Temple and Schur bounds for Cu₄Cr as a four-armed star

Site 1 is Cr³⁺ (s = 3/2); sites 2, 3, 4, 5 are Cu²⁺ (s = 1/2). H = Σ J Sᵢ·Sⱼ over 4 bonds (model values, cm⁻¹):
J = 24 on 1–5
J = 20 on 1–3
J = 16 on 1–2
J = 15 on 1–4
Bound E(S), the lowest energy of total spin S, and find the ground state's spin.

Bounds are rounded outwards (lower ones down, upper ones up), and the squared elements w and the terms of Schur's sum are rounded up. Errors and differences come from the printed numbers.

With S(…) summing spins, H is H₀ = 16 S₁·S(2,3,4,5) plus V = 4 S₁·S₃ − S₁·S₄ + 8 S₁·S₅. If S(2,5), S(2,4,5) and S(2,3,4,5) have spins a, b and c, H₀ has Kambe's levels ε = −8 c(c+1) + 8 S(S+1) − 30. Piece by piece,
  4 S₁·S(3,5) ≥ −4×1×(3/2 + 1) = −10
  −S₁·S₄ ≥ −(3/2)×(1/2) = −0.75
  4 S₁·S₅ ≥ −4×(1/2)×(3/2 + 1) = −5
Pairs in several pieces get their full J: 2×4 = 8 on 1–5. So V ≥ −10 − 0.75 − 5 = −15.75.

By Weyl, a sector's nth level is at least its nth ε − 15.75; ρ is this bound for n = 2. Its first Kambe state has ⟨H⟩ = η ≥ E, where each bond of V adds J × projection factors × the dot product of the groups it joins. V's squared elements w to other states follow from 6j symbols, and only nonzero ones are listed. Temple gives E ≥ η − Σw/(ρ − η) if η < ρ. The Schur complement gives E ≥ L if L < ρ and Σ w/(ε − 15.75 − L) ≤ η − L.

S = 1/2, 4 multiplets: (a, b, c) = (1, 3/2, 2) at ε = −72, (0, 1/2, 1) at −40, (1, 1/2, 1) at −40, (1, 3/2, 1) at −40.
  η = −72 + 4×(1/4)×(−9/2) − 1×(1/4)×(−9/2) + 8×(1/4)×(−9/2) = −84.375, and ρ = −55.75.
  To (0, 1/2, 1) at −40: w = 8²×5/32 = 10
  To (1, 1/2, 1) at −40: w = (−2×1 − 8)²×5/96 < 5.209
  To (1, 3/2, 1) at −40: w = (3×4 + 1 − 8)²×5/192 < 0.6511
  Temple: E ≥ −84.375 − 15.8601/28.625 ≥ −84.930.
  Schur: L = −84.919 works, as 10/29.169 + 5.209/29.169 + 0.6511/29.169 ≤ 0.3429 + 0.1786 + 0.0224 = 0.5439 ≤ 0.544.

S = 3/2, 6 multiplets: (a, b, c) = (1, 3/2, 2) at ε = −48, (0, 1/2, 1) at −16, (1, 1/2, 1) at −16, (1, 3/2, 1) at −16, …
  η = −48 + 4×(1/4)×(−3) − 1×(1/4)×(−3) + 8×(1/4)×(−3) = −56.25, and ρ = −31.75.
  To (0, 1/2, 1) at −16: w = 8²×1/2 = 32
  To (1, 1/2, 1) at −16: w = (−2×1 − 8)²×1/6 < 16.667
  To (1, 3/2, 1) at −16: w = (3×4 + 1 − 8)²×1/12 < 2.0834
  Temple: E ≥ −56.25 − 50.7504/24.5 ≥ −58.322.
  Schur: L = −58.171 works, as 32/26.421 + 16.667/26.421 + 2.0834/26.421 ≤ 1.21116 + 0.63083 + 0.07886 = 1.92085 ≤ 1.921.

Diagonalization certifies −84.7650 ≤ E(1/2) ≤ −84.7649. Errors from that upper end, relative to η − E ≈ −84.375 + 84.7649 = 0.3899, with Schur and Ritz keeping the lowest Kambe states exactly:
  Weyl: ≥ −87.75 (766%)
  Temple: ≥ −84.930 (42%)
  1 state: ≥ −84.919 (40%), ≤ −84.375 (100%)
Second-order perturbation theory, −84.375 − 10/32 − 5.209/32 − 0.6511/32 ≈ −84.871, is too low by 27% of η − E.

For other spins Weyl gives E(5/2) ≥ −23.75 from (1, 3/2, 2), E(7/2) ≥ 32.25 from (1, 3/2, 2). So S = 1/2 is lowest, by between −58.171 + 84.7649 = 26.5939 and −56.25 + 84.765 = 28.515 cm⁻¹.